Weighted cluster bounds for the Kondo–Heisenberg model on the honeycomb lattice at n = 1

Spin-½ electrons move on an infinite two-dimensional lattice with sites A and B in each cell. Each site i also has a localized spin ½, labelled i′. Each cell's bonds, with the far end's cell offset in brackets, are A–B, B–A(1,0), B–A(0,1). Each site has three bonds.

  H = Σ_bonds [−t T_ij + J′ S_i′·S_j′] + Σ_sites J_K S_i·S_i′,

with T_ij = Σ_σ (c†_iσ c_jσ + h.c.) and S_i the spin at i. Here t = 1, J′ = 0.2 and J_K = 1. There is n = 1 electron per site, and e is the ground-state energy per site. How well do clusters of 2 to 6 sites bound e from below?

Bounds are rounded outwards (lower ones down, upper ones up), and levels are rounded down unless marked “about”. Gaps and percentages come from the printed numbers.

Single bonds. Sharing each site's terms equally among its bonds writes H as a sum of two-site operators h.
  3 per cell: h = −T_12 + 0.2 S_1′·S_2′ + (1/3)(S_1·S_1′ + S_2·S_2′). With N = 0 to 4 electrons the lowest levels are −0.15, −2/15 − (1/30)√949 ≥ −1.1602, −2.1722, −2/15 − (1/30)√949 ≥ −1.1602 and −0.15.
The minima add, so e ≥ 3 × (−2.1722)/2 = −3.2583.

Upper bounds come from trial states. Uncorrelated sites, filled at random so as to minimize just the on-site terms, have energy −0.75. A Fermi sea among frozen local spins (hardly any net spin) gives e ≤ −1.6755. Separate strips holding 13/15 of the bonds, in matrix-product states of bond dimension 120, give e ≤ −1.6096. A gap is the distance from a lower bound to −1.6755, relative to the energy −0.75 + 1.6755 = 0.9255 gained over the uncorrelated sites.

Anderson's clusters. Averaging a ground state over the lattice's symmetries keeps its energy and gives equivalent terms equal means. All sites are equivalent. So if a cluster operator h has the same total coefficient, for each type of term, as one cell of H, then 2e = ⟨h⟩, which is at least the lowest level λ of h over all sectors of particle number and Sᶻ. Particle–hole symmetry makes a chemical potential unnecessary. A cluster's means refer to the lowest state of h, or to a mixture if there are several. The table gives the lower bound on e when each total is shared equally, and when the shares are optimized. Sites are named by position, so B10 is site B of cell (1,0).
row | sites | shape | bonds | largest sector | equal weights | optimized | gap | seconds
(a) | A00 B00 A01 | path | 2 | 56 | −2.4733 | −2.3221 | 70% | <0.1
(b) | A00 B00 A01 A10 | star | 3 | 346 | −2.1595 | −1.9224 | 27% | 0.2
(c) | A01 B01 A10 B10 A11 | path | 4 | 2252 | −2.3206 | −2.1935 | 56% | 2
(d) | A00 B00 A01 B01 A10 | tree | 4 | 2252 | −2.2487 | −1.9224 | 27% | 5
(e) | B00 A01 B01 A10 B10 A11 | 6-ring | 6 | 15184 | −2.1866 | −2.1866 | 55% | 27
(f) | A01 B01 A02 B10 A11 B11 | tree | 5 | 15184 | −2.1390 | −1.9154 | 26% | 55
With equal weights (c), (d) and (e) each lose to some smaller cluster. Optimized, (b) with 4 sites beats every equal-weight row. At equal size, optimized (f) beats (e) despite having fewer bonds.

Number the sites as listed, from 1. Row (a) has bonds 12 23. Its optimized weights round to
  h = −3(T_12 + T_23)/2 + 2 S_2·S_2′ + 0.6(S_1′·S_2′ + S_2′·S_3′)/2.
With 0, 1, 2, … electrons the lowest levels are about −0.30, −3.04, −4.644, −4.644, −4.644, −3.04, −0.30. The proved minimum gives e ≥ −4.6441/2 ≥ −2.3221.

Row (b) has bonds 12 23 24. In its certificate, h is the sum over rows of the coefficient times the average of the operators.
operators | equal share | mean at equal shares (uncertified) | optimized coefficient, rounded
S_i·S_i′, total 2:
  S_1·S_1′, S_3·S_3′, S_4·S_4′ | 3/4 | −0.44 | 0
  S_2·S_2′ | 1/4 | −0.06 | 2
The terms that leave no choice add −3(T_12 + T_23 + T_24)/3 + 0.6(S_1′·S_2′ + S_2′·S_3′ + S_2′·S_4′)/3.
The levels are about −0.25, −2.67, −3.845, −3.845, −3.845, −3.845, −3.845, −2.67, −0.25. The proved minimum gives e ≥ −3.8448/2 = −1.9224. Equal weights let ⟨S_2·S_2′⟩ exceed ⟨S_1·S_1′⟩ by 0.38, and the optimum brings both to about −0.15.

Reweighting (b) gains 0.2371, or 49% of its gap at equal weights.

The gap 0.2469 of (b) splits among the terms of H by the difference of their uncertified means:
term | coefficient per site | mean in the bound | in the best trial state | part of the gap
T_ij | −1.5 | 1.104 | 1.034 | 0.105
S_i·S_i′ | 1 | −0.149 | −0.050 | 0.099
S_i′·S_j′ | 0.3 | −0.393 | −0.250 | 0.043

Result: −1.9154 ≤ e ≤ −1.6755, a gap of 26%. The lower bound comes from row (f), by a separate certificate that is not shown.